Beyond T2 with three-electron density matrices: NCCHS with C1–S at 2.7 Å, (6e, 6o)

The model geometry is planar Cs, with these bond lengths in Å: C1–S 1.61; C1–C2 1.43; C2–N 1.16; C1–H 1.10. Angles: C1–C2–N 180°, S–C1–C2 124°, H–C1–C2 114°. From there C1–S is set to 2.7 Å, the pieces moving rigidly. H is the Coulomb Hamiltonian of 6 electrons in the 6 natural orbitals of a ¹A′ CASSCF/def2-SVP solution, with 15 inner orbitals (13 a′, 2 a″) kept full. This finite model is defined by its integrals in double precision, and its lower bounds say nothing about the continuum.

Orbitals (Cs labels; main atomic weights):
1 (a′): σ(C1–H); H 1s 41%, C1 2p 36%
2 (a′): σ(C1–S); S 3p 49%, C1 2p 36%
3 (a″): π(C1–S); S 3p 53%, C1 2p 42%
4 (a″): π*(C1–S); C1 2p 48%, S 3p 47%
5 (a′): σ*(C1–S); S 3p 51%, C1 2p 32%
6 (a′): σ*(C1–H); H 1s 55%, C1 2p 27%

The determinant Φ with occupations |222000⟩ lies at −527.7191 hartree. E is H's lowest singlet eigenvalue, in millihartree (mEh) from there, and −E will be called the correlation energy. How much of the gap that the two-electron conditions leave do the four three-electron conditions close, and which of them matter?

Energy bounds are rounded outwards (lower ones down, upper ones up). The gaps and percentages that follow come from the printed numbers, except the last sentence's shares, which are rounded to add up to 100%.

⟨H⟩ is linear in the one- and two-electron density matrices (the moments), so its minimum under conditions that every state obeys is a lower bound, here certified in interval arithmetic. The minimizing moments are called the optimum. With annihilators a, occupations n = a†a and their total N, ⟨B†B⟩ ≥ 0 for any linear combination B of monomials aa (D), a†a† (Q) or a†a (G). For aaa (T1) or a†aa (T2), the three-electron terms cancel in ⟨B†B + BB†⟩ ≥ 0. The moments are spin-invariant, and obey the sum rules ⟨X(N − 6)⟩ = ⟨XS_z⟩ = 0 for X = 1 or a†a.

Full CI (95 ¹A′ functions) gives a state Ψ with the leading weights |222000⟩ 0.507, |220200⟩ 0.251, |211110⟩ 0.104, |202020⟩ 0.069, |200220⟩ 0.055, |022002⟩ 0.0039. With such a weight, Φ may lie well above the Hartree–Fock determinant, which would make relative gaps look smaller. Ψ proves E ≤ −229.5285 and is numerically exact, so a lower bound's gap to that is its own slack. With two-electron moments alone:
conditions | E ≥ | gap | gap over −E | seconds
DQG | −237.92 | 8.3915 | 3.7% | 0.06
DQG+T1 | −231.514 | 1.9855 | 0.87% | 0.1
DQG+T1+T2 | −230.149 | 0.6205 | 0.27% | 0.5

T1 and T2 each ask only that a sum of two squares be positive. With three-electron moments as further unknowns, each square can be held positive alone: ⟨B†B⟩ ≥ 0 for B of type aaa (D3) and a†a†a† (Q3), which add up to T1, and a†aa (E3) and a†a†a (F3), which add up to T2. The sum rules, now also with X = a†a†aa, tie the 20 electron triples to the 15 pairs. The unknowns grow from 204 to 1,579, and the new conditions are matrices of these sizes, by spatial symmetry.
operators | a′ | a″
D3, Q3, spin 1/2 | 36 | 34
D3, Q3, spin 3/2 | 8 | 12
E3, F3, spin 1/2 | 112 | 104
E3, F3, spin 3/2 | 44 | 46

Each line below adds some of them to DQG+T1+T2. An eigenvalue is the least value of a condition's mean square over B with coefficients of norm 1, and the last column has those below −10⁻⁵ of the conditions left out, at the optimum found. That optimum is uncertified. Its three-electron moments do not enter ⟨H⟩ and need not be unique, so one violated inequality can sometimes be mended at no cost, even where the whole condition cannot.
added | E ≥ | gap over −E | share of the DQG+T1+T2 gap closed | seconds | eigenvalues
D3 and Q3 | −230.114 | 0.26% | 5.6% | 3.0 | E3 −0.0084, F3 −0.0084
E3 | −229.5959 | 0.029% | 89% | 4.1 | D3 −0.00002, Q3 −0.00070, F3 −0.00076
F3 | −229.5847 | 0.024% | 91% | 4.3 | D3 −0.00057, Q3 −0.00003, E3 −0.00070
E3 and F3 | −229.5487 | 0.0088% | 97% | 5.1 | Q3 −0.00001
all four | −229.5470 | 0.0081% | 97% | 5.4 | –

With D3 and Q3, the optimum violates F3, for example on orbitals 2 [σ(C1–S)], 3 [π(C1–S)] and 5 [σ*(C1–S)]. Take B₁ = a†₃↑a†₅↑a₂↓ and B₂ = a†₂↑a†₃↑a₅↓.
rounded mean of | Ψ | optimum
B₁†B₁ = n₂↓(1−n₃↑)(1−n₅↑) = n₂↓ − n₂↓n₃↑ − n₂↓n₅↑ + n₂↓n₃↑n₅↑ | 0.2536 | 0.2494
B₂†B₂ = (1−n₂↑)(1−n₃↑)n₅↓ | 0.0557 | 0.0496
B₁†B₂ = (1−n₃↑)a†₂↑a†₂↓a₅↓a₅↑ | −0.1185 | −0.1126
In the last column the cross term's size exceeds the Cauchy–Schwarz limit √(0.2494×0.0496) = 0.1112. For B = 3B₁ + 7B₂, ⟨B†B⟩ = 9×0.2494 + 49×0.0496 − 42×0.1126 = −0.0542, against 0.0347 in Ψ. T2 lets this pass, because the optimum's ⟨BB†⟩ is about 18, which makes up for it. Imposing this 2×2 block alone gives E ≥ −230.108, closing 1.0% of the gap of that rung.

The optima can be compared with Ψ. In this selection, n with no arrow counts both spins, and S is an orbital's spin.
rounded mean of | Ψ | all four | DQG+T1+T2 | DQG
n₁ | 1.979 | 1.979 | 1.979 | 1.974
n₂ | 1.641 | 1.641 | 1.642 | 1.661
n₃ | 1.273 | 1.274 | 1.292 | 1.261
n₄ | 0.726 | 0.726 | 0.708 | 0.735
n₅ | 0.360 | 0.360 | 0.359 | 0.345
n₆ | 0.020 | 0.020 | 0.021 | 0.024
a†₄↑a†₄↓a₃↓a₃↑ | −0.422 | −0.422 | −0.418 | −0.458
a†₅↑a†₅↓a₂↓a₂↑ | −0.308 | −0.308 | −0.307 | −0.349
a†₆↑a†₆↓a₁↓a₁↑ | −0.087 | −0.087 | −0.088 | −0.095
S₂·S₃ | −0.069 | −0.069 | −0.071 | −0.029
S₃·S₅ | −0.033 | −0.032 | −0.029 | −0.002

So −229.5470 ≤ E ≤ −229.5285. The three-electron conditions divide the gap by about 0.6205/0.0185 = 34, for 11 times the run time. What is left is the sum of the certificate's squares in Ψ. In the one found, before rounding, E3 holds 53%, F3 holds 43%, Q3 holds 3% and the others 1%.